A sum of squares for two coupled anharmonic coordinates

(a) A particle in two dimensions has H = −∇² + V with V = x⁴/4 + 2y⁴ − xy/2 (ħ²/2m = 1). E₀ is its lowest energy. Enclose E₀ between a sum of squares and a Gaussian.
(b) As in (a), with V = x⁴/2 + 2y⁴ − xy/2.

Bounds are rounded outwards (lower ones down, upper ones up). Gaps and percentages come from the rounded numbers as printed.

(a) For any real vector field W, H = ΣAᵢ†Aᵢ + U with Aᵢ = ∂ᵢ + Wᵢ and U = V + div W − |W|². So E₀ ≥ min U.

W = (2x/3, 2y/3) has div W = 4/3 and |W|² = 4x²/9 + 4y²/9, so
  U = x⁴/4 + 2y⁴ − 4x²/9 − xy/2 − 4y²/9 + 4/3
    = (1/4)(x² − y² − 8/9)² + (7/4)(y² − 16/63)² + (1/2)(xy − 1/2)² + 4073/4536
and E₀ ≥ 4073/4536 > 0.897.

W = (x/2, y) has div W = 3/2 and |W|² = x²/4 + y², so
  U = x⁴/4 + 2y⁴ − x²/4 − xy/2 − y² + 3/2
    = (1/4)(x² − y² − 1/2)² + (7/4)(y² − 5/14)² + (1/2)(xy − 1/2)² + 61/56
and E₀ ≥ 61/56 > 1.089.

W = (3x/4 − y/8, 5y/4 − x/8) has div W = 2 and |W|² = 37x²/64 − xy/2 + 101y²/64, so
  U = x⁴/4 + 2y⁴ − 37x²/64 − 101y²/64 + 2
    = (1/4)(x² − 37/32)² + 2(y² − 101/256)² + 44383/32768
and E₀ ≥ 44383/32768 > 1.354.

Upper bound. Let ψ² be Gaussian with covariance C = [[α, κ], [κ, β]] and mean 0, so that its kinetic energy is tr C⁻¹/4. Here ⟨V⟩ = 3α²/4 + 6β² − κ/2. With α = 1/2, β = 1/4 and κ = 0, E₀ ≤ (1/2 + 1) + (3/16 + 3/8) = 33/16 < 2.063.

So 1.354 ≤ E₀ ≤ 2.063, a gap of 35% of the zero-point energy (2.04). Numerically (uncertified) E₀ ≈ 1.9960. On the same scale the lower bounds 0.897, 1.089 and 1.354 miss it by 54%, 44% and 31%, and the upper by 3.3%.

(b) W = (x, y) has div W = 2 and |W|² = x² + y², so
  U = x⁴/2 + 2y⁴ − x² − xy/2 − y² + 2
    = (1/2)(x² − y²/2 − 1)² + (15/8)(y² − 2/5)² + (1/2)(xy − 1/2)² + 43/40
and E₀ ≥ 43/40 > 1.07.

W = (2x/3, 4y/3) has div W = 2 and |W|² = 4x²/9 + 16y²/9, so
  U = x⁴/2 + 2y⁴ − 4x²/9 − xy/2 − 16y²/9 + 2
    = (1/2)(x² − y²/2 − 4/9)² + (15/8)(y² − 8/15)² + (1/2)(xy − 1/2)² + 4027/3240
and E₀ ≥ 4027/3240 > 1.24.

W = (4x/5 − y/10, 6y/5 − x/10) has div W = 2 and |W|² = 13x²/20 − 2xy/5 + 29y²/20, so
  U = x⁴/2 + 2y⁴ − 13x²/20 − xy/10 − 29y²/20 + 2
    = (1/2)(x² − y²/3 − 13/20)² + (35/18)(y² − 3/7)² + (1/3)(xy − 3/20)² + 319/224
and E₀ ≥ 319/224 > 1.42.

Upper bound. Here ⟨V⟩ = 3α²/2 + 6β² − κ/2. With α = 1/2, β = 1/4 and κ = 0, E₀ ≤ (1/2 + 1) + (3/8 + 3/8) = 9/4 = 2.25.

So 1.42 ≤ E₀ ≤ 2.25, a gap of 38% of the zero-point energy (2.20). Numerically (uncertified) E₀ ≈ 2.172. On the same scale the lower bounds 1.07, 1.24 and 1.42 miss it by 50%, 42% and 34%, and the upper by 3.5%.